Anharmonic zero-point energy of HGaCl

In dimensionless normal coordinates q ∈ ℝ³, without rotational and Coriolis terms, model HGaCl by H = Σωᵢ(pᵢ² + qᵢ²)/2 + V₃ + V₄ + 1.5Σqᵢ⁶, with pᵢ = −i∂ᵢ. In cm⁻¹, ω₁ = 1675 (Ga–H stretch), ω₂ = 509 (bend) and ω₃ = 379 (Ga–Cl stretch), and

V₃ = −202q₁³ + 174q₁q₂² − 17q₃³,
V₄ = 26q₁⁴ − 102q₁²q₂² + 8.1q₂⁴ + 1.5q₂²q₃² + 1.2q₃⁴.

These are the leading terms, rounded, of a fit to B3LYP/def2-TZVPP gradients, and the sextic wall is added by hand. Bound the lowest eigenvalue E. All claims are about this model, not about experiment.

Bounds, including any figure marked "at least", are rounded outwards (lower ones down, upper ones up), and the threshold for t is rounded up. Widths and percentages come from the printed numbers.

The wall is needed. Without it, the potential along q = t(1, 1, 0) is 1092t² − 28t³ − 67.9t⁴, negative beyond t = 3.81, so a wave packet moved out there has arbitrarily low energy.

The harmonic ground state has energy 1281.5, plus ¾(26 + 8.1 + 1.2) + ¼(−102 + 1.5) = 1.35 from V₄ and 8.4375 from the wall. So E ≤ 1291.2875. At second order, V₃'s mean slopes lower this by 216²/3350 + 25.5²/758 = 14.79, and its three-quantum states by 9.09 (6.09 from q₁³). The result, 1267.41, is no bound.

For polynomials Wᵢ(q), ‖(∂ᵢ + Wᵢ)ψ‖² ≥ 0 says that pᵢ² ≥ ∂ᵢWᵢ − Wᵢ². So E ≥ L if the potential plus Σωᵢ(∂ᵢWᵢ − Wᵢ²)/2 − L is a sum of squares. A semidefinite program finds W and Gram matrices of sizes 13 and 7, which are then made exact and checked. The slack is the distance from L to the best upper bound, 1268.35, relative to the 22.9 by which the harmonic state lies above that.

terms in Wᵢ | coefficients | L | slack | time
linear | 7 | 942.3 | 1420% | 100 ms
linear, and qᵢ², qᵢ³ | 12 | 1124.6 | 628% | 100 ms
any quadratic (without qᵢ³) | 17 | 1032.8 | 1030% | 100 ms
cubic in qᵢ and one other mode | 30 | 1263.0 | 23% | 100 ms
any cubic | 33 | 1263.0 | 23% | 100 ms

Ritz's method gives E ≤ 1276.76 with up to 2 quanta (10 states), 1268.50 with up to 4 quanta (35 states), 1268.39 with up to 6 quanta (84 states) and 1268.35 with up to 14 quanta (680 states).

The last certificate's largest terms are

W₁ ≈ 0.991q₁ − 0.118q₁² − 0.096 + 0.056q₂² − 0.035q₁q₂²
W₂ ≈ 0.983q₂ + 0.154q₁q₂ − 0.081q₁²q₂ + 0.019q₂³ + 0.0002q₂q₃
W₃ ≈ 1.01q₃ − 0.043 − 0.042q₃² + 0.014q₃³ + 0.004q₂²q₃

To first order, −202q₁³ calls for 3·(−202)/5025 = −0.12 as the coefficient of q₁² in W₁; the optimum has −0.12. The dual program is a relaxation: it minimizes the energy over moments of q that obey just these inequalities. The next table gives the fall in L when one Wᵢ alone is kept linear, and uncertified moments for linear W / cubic W / the best Ritz state.

mode | loss | ⟨q⟩ | ⟨q²⟩ | ⟨q⁴⟩
1 (1675) | 170 | −0.039 / 0.132 / 0.126 | 0.670 / 0.549 / 0.539 | 6.21 / 0.86 / 0.90
2 (509) | 4.5 | 0 | 0.951 / 0.512 / 0.505 | 11.91 / 0.81 / 0.75
3 (379) | 7.4 | 0.029 / 0.061 / 0.058 | 0.510 / 0.492 / 0.484 | 0.95 / 0.72 / 0.69

Of the first row's slack, the second row (one-mode terms) removes 56%, and the fourth (those and pairs of modes) 98.4%. For this model of HGaCl, 1263.0 ≤ E ≤ 1268.35, a width of 0.42% of E. The harmonic value 1281.5 is too high by at least 13, and the second-order one is not excluded. With the wall raised from 1.5, the same methods give [1274, 1285] (width 11) at 4.5 and [1305, 1328] (width 23) at 15.

Gaps and ratios use the printed bounds unless stated. Intermediate decimals and uncertified values are each rounded from full precision. The final lower bound is the row 'any cubic', and needs its whole certificate, not just the terms printed.